Bound states of a waveguide junction with three leads

· · A · ↑
← B C D E
· F · G ·
H I · · ·
↓ · · · ·

A to I are unit squares. Each arrow continues its row or column to infinity. With hard walls, bound the eigenvalues λₙ of −∇² below the continuum.

Bounds are rounded outwards (lower ones down, upper ones up). Gaps and binding energies come from the printed numbers.

The leads are 1 wide, so the continuum's edge is π² = 9.869604. Hersch's method gives each shared border its own number p, and adds p∫ψ² over that border to the energy on one side and −p∫ψ² on the other, which changes nothing in total. Each piece then separates into intervals with these Robin coefficients at their ends (∞ at walls), and λ₁ is at least the lowest piece's level. The table gives each interval's two coefficients and its ground state, with rounded constants and coordinates measured within the piece, and adds up the exact levels, each rounded down.

piece | x ends: ground state | y ends: ground state | level ≥
A | (∞, ∞): sin(πx) | (−2.1, ∞): sinh(2.03(1−y)) | 9.86 − 4.12 = 5.74
B | (2.02, −0.3): sin(0.834x + 0.39) | (1.9, ∞): sin(2.27(1−y)) | 0.69 + 5.14 = 5.83
C | (0.3, 0.1): cos(0.615x − 0.45) | (∞, 2.1): sin(2.31y) | 0.37 + 5.33 = 5.70
D | (−0.1, 0.8): cos(0.707x + 0.14) | (2.1, ∞): sin(2.31(1−y)) | 0.49 + 5.33 = 5.82
E | (−0.8, ∞): sin(0.759(1−x)) | (∞, 2.02): sin(2.29y) | 0.57 + 5.25 = 5.82
F | (∞, ∞): sin(πx) | (0.2, −1.9): cosh(1.96y + 0.10) | 9.86 − 3.86 = 6.00
G | (∞, ∞): sin(πx) | (∞, −2.1): sinh(2.03y) | 9.86 − 4.12 = 5.74
H | (∞, −0.8): sin(0.759x) | (2.02, ∞): sin(2.29(1−y)) | 0.57 + 5.25 = 5.82
I | (0.8, ∞): sin(1.96(1−x)) | (∞, −0.2): sin(1.43y) | 3.83 + 2.05 = 5.88

The leads at B, E and H, with p = −2.02, have π² − 2.02² ≥ 5.78. So λ₁ ≥ 5.70.

Cutting off a lead 1.5 widths down with a Robin wall of coefficient κ leaves a tail that costs at least its threshold minus κ². So λₙ is at least the smaller of that and the cut region's n-th level, which finite elements bound by Lehmann–Goerisch. The same functions, with tails that decay at the rate κ, give upper bounds. Binding is the edge minus the upper bound.

n | κ | lower | upper | binding/edge | gap/binding
1 | 1.716 | 6.92301 | 6.92339 | 29.9% | 0.013%
2 | 1.385 | 7.94950 | 7.94973 | 19.5% | 0.012%
3 | 1.12 | 8.61428 | 8.61472 | 12.7% | 0.035%
4 | 0.5481 | 9.56867 | 9.56901 | 3.05% | 0.11%

Neumann cuts at the arrows' tails leave level 5 at or above 11.25, so exactly four levels lie below the edge. The maps give the trial probabilities in percent (uncertified), with the sign of ψ, or ± where both signs matter.

n = 1, with 2% in the leads:
 ·  ·  5  ·  ·
 · 20 35 25  5
 ·  4  ·  4  ·
<1 <1  ·  ·  ·

n = 2, with 9% in the leads:
  ·   ·  <1   ·   ·
  · +27  ±3 −25 −13
  · +11   ·  −5   ·
 +3  +4   ·   ·   ·

n = 3, with 14% in the leads:
  ·   ·  −1   ·   ·
  ·  −3  −3  +2  +3
  ·  +5   ·  +1   ·
+36 +32   ·   ·   ·

n = 4, with 35% in the leads:
  ·   ·  +7   ·   ·
  · −12 +19  ±4 −17
  ·  −4   ·  <1   ·
 +2  <1   ·   ·   ·